How many s, p, d, f and g electrons does Au¹²⁺ have?

The gold ion Au¹²⁺ has 67 electrons and a fixed nucleus, with H = Σᵢ(−½∇ᵢ² − 79/rᵢ) + W (continuum, nonrelativistic, atomic units), where W sums 1/rᵢⱼ over 2211 pairs. Let n count the electrons with orbital angular momentum l. Bound ⟨n⟩ in an exact ground state, of energy E.

Bounds are rounded outwards (lower ones down, upper ones up). The gap and percentages come from the printed numbers.

The Hartree–Fock determinant [Kr] 4d¹⁰ 4f¹⁴ 5s² 5p⁵ ²P° gives E ≤ −17823. So for any number t, a lower bound L on H + tn gives, in the ground state, t⟨n⟩ ≥ L − E ≥ L + 17823. Smearing the 67 electrons to Gaussians of width s lowers their repulsion, and their difference from a screening charge (charges q shaped like exp(−r²/a²)) has a positive Coulomb energy. Dropping that square gives Onsager's inequality W ≥ Σᵢu(rᵢ) − D, with u(r) = maxₛ[Σq erf(r/√(a² + s²))/r − 1/(√(2π)s)] and D = ΣΣqq′/√(π(a² + a′²)). That leaves independent electrons, whose lowest levels we add up. At t = 0, (q, a) = (3.5, 0.026), (13.3, 0.093), (26.7, 0.27), (23.1, 0.59) gives D ≤ 6504.27 (the unrounded sum of self-energies near 188, 759, 1053, 361 and cross terms near 544, 389, 154, 1403, 580, 1073). At a few radii, with one term for each Gaussian and the smeared electron's self-energy last, adding the terms as rounded:

r | best s | u(r) | screened charge 79 − ru
0.01 | 0.014 | 129 + 159 + 111 + 44 − 28 = 415 | 74.9
0.03 | 0.018 | 96 + 153 + 111 + 44 − 22 = 382 | 67.5
0.1 | 0.038 | 34.9 + 111.8 + 105.7 + 43.7 − 10.5 = 285.6 | 50.4
0.3 | 0.089 | 11.7 + 44.3 + 76.9 + 40.3 − 4.5 = 168.7 | 28.4
1 | 0.33 | 3.50 + 13.30 + 26.68 + 22.26 − 1.21 = 64.53 | 14.5
3 | 1.3 | 1.17 + 4.43 + 8.89 + 7.68 − 0.31 = 21.86 | 13.4

Lower bounds on the filled levels of −½∇² − 79/r + u are 1s² −2720.42, 2s² −465.85, 2p⁶ −449.85, 3s² −117.37, 3p⁶ −109.49, 3d¹⁰ −94.40, 4s² −32.55, 4p⁶ −29.06, 4d¹⁰ −22.51, 4f¹⁴ −13.61, 5s² −11.76, 5p⁵ −10.49, so E ≥ −11638.39 − 6504.27 ≥ −18143. That gap, 320 or 1.8% of the upper bound's size, gets divided by t, so t can't be small, while a large t distorts the atom.

The term tn shifts every level of one l by t, so t > 0 bounds the count from below and t < 0 from above. Each time the screening is refitted and the levels are refilled. An l that the determinant leaves empty is only lowered. The table has the best t tried from a round series, and, if that gives information, a smaller and a larger one.

l | t | L | count
s | 150 | −17265 | ≥ 3.7
s | 300 | −16665 | ≥ 3.8
s | 700 | −15525 | ≥ 3.2
s | −15 | −18337 | ≤ 34.3
s | −30 | −18647 | ≤ 27.5
s | −70 | −19942 | ≤ 30.3
p | 50 | −17396 | ≥ 8.5
p | 100 | −16796 | ≥ 10.2
p | 200 | −16115 | ≥ 8.5
p | −15 | −18535 | ≤ 47.5
p | −30 | −19072 | ≤ 41.7
p | −70 | −20919 | ≤ 44.3
d | 50 | −17455 | ≥ 7.3
d | 100 | −16959 | ≥ 8.6
d | 200 | −16866 | ≥ 4.7
d | −20 | −18755 | ≤ 46.6
d | −50 | −20038 | ≤ 44.3
d | −100 | −22488 | ≤ 46.7
f | 3000 | −18015 | ≥ −0.1 (no information)
f | −15 | −18421 | ≤ 39.9
f | −30 | −18826 | ≤ 33.5
f | −70 | −20333 | ≤ 35.9
g | −15 | −18205 | ≤ 25.5
g | −30 | −18492 | ≤ 22.3
g | −70 | −19858 | ≤ 29.1

With the p levels raised by 100, (q, a) = (3.2, 0.025), (12.6, 0.089), (28, 0.26), (22.6, 0.71) gives D ≤ 6201.10 and, per electron, the lower bounds 1s² −2728.19, 2s² −472.23, 2p⁶ −356.47, 3s² −122.83, 3d¹⁰ −100.03, 4s² −36.74, 4d¹⁰ −26.66, 4f¹⁴ −17.76, 3p⁶ −15.03, 5s² −13.46, 5d¹⁰ −9.61, 6s −6.70, so H + tn ≥ −10594.24 − 6201.10 ≥ −16796. Compared with t = 0, the filling has 10 more in 5d and 1 more in 6s, with 6 fewer in 4p and 5 fewer in 5p. Hence the p count is ≥ (−16796 + 17823)/100 ≥ 10.2.

With the d levels raised by 100, (q, a) = (3.7, 0.027), (11.4, 0.092), (25.4, 0.25), (26, 0.73) gives D ≤ 5878.33 and, per electron, the lower bounds 1s² −2738.55, 2s² −481.93, 2p⁶ −466.35, 3s² −129.38, 3p⁶ −121.78, 4s² −40.26, 4p⁶ −36.78, 4f¹⁴ −21.49, 5s² −14.60, 5p⁶ −13.15, 3d¹⁰ −7.45, 5f⁹ −7.40, so H + tn ≥ −11079.76 − 5878.33 ≥ −16959. Compared with t = 0, the filling has 1 more in 5p and 9 more in 5f, with 10 fewer in 4d. Hence the d count is ≥ (−16959 + 17823)/100 ≥ 8.6.

With the g levels lowered by 30, (q, a) = (3.8, 0.028), (15.7, 0.1), (25.6, 0.32), (21, 0.93) gives D ≤ 5649.32 and, per electron, the lower bounds 1s² −2739.86, 2s² −484.06, 2p⁶ −467.96, 3s² −134.88, 3p⁶ −127.13, 3d¹⁰ −112.30, 4s² −44.44, 4p⁶ −40.95, 5g¹⁸ −36.16, 4d¹⁰ −34.50, 6g³ −33.67, so H + tn ≥ −12842.61 − 5649.32 ≥ −18492. Compared with t = 0, the filling has 18 more in 5g and 3 more in 6g, with 14 fewer in 4f, 2 fewer in 5s and 5 fewer in 5p. Hence the g count is ≤ (−18492 + 17823)/(−30) ≤ 22.3.

Taking the best rows, and that each count lies between 0 and 67:

l | determinant | certified
s | 2 + 2 + 2 + 2 + 2 | 3.8 to 27.5
p | 6 + 6 + 6 + 5 | 10.2 to 41.7
d | 10 + 10 | 8.6 to 44.3
f | 14 | 0.0 to 33.5
g | 0 | 0.0 to 22.3

The lower bounds account for 22.6 of the 67 electrons, or 34%. The table shows a positive mean count for s, p and d, and leaves that open for f and g.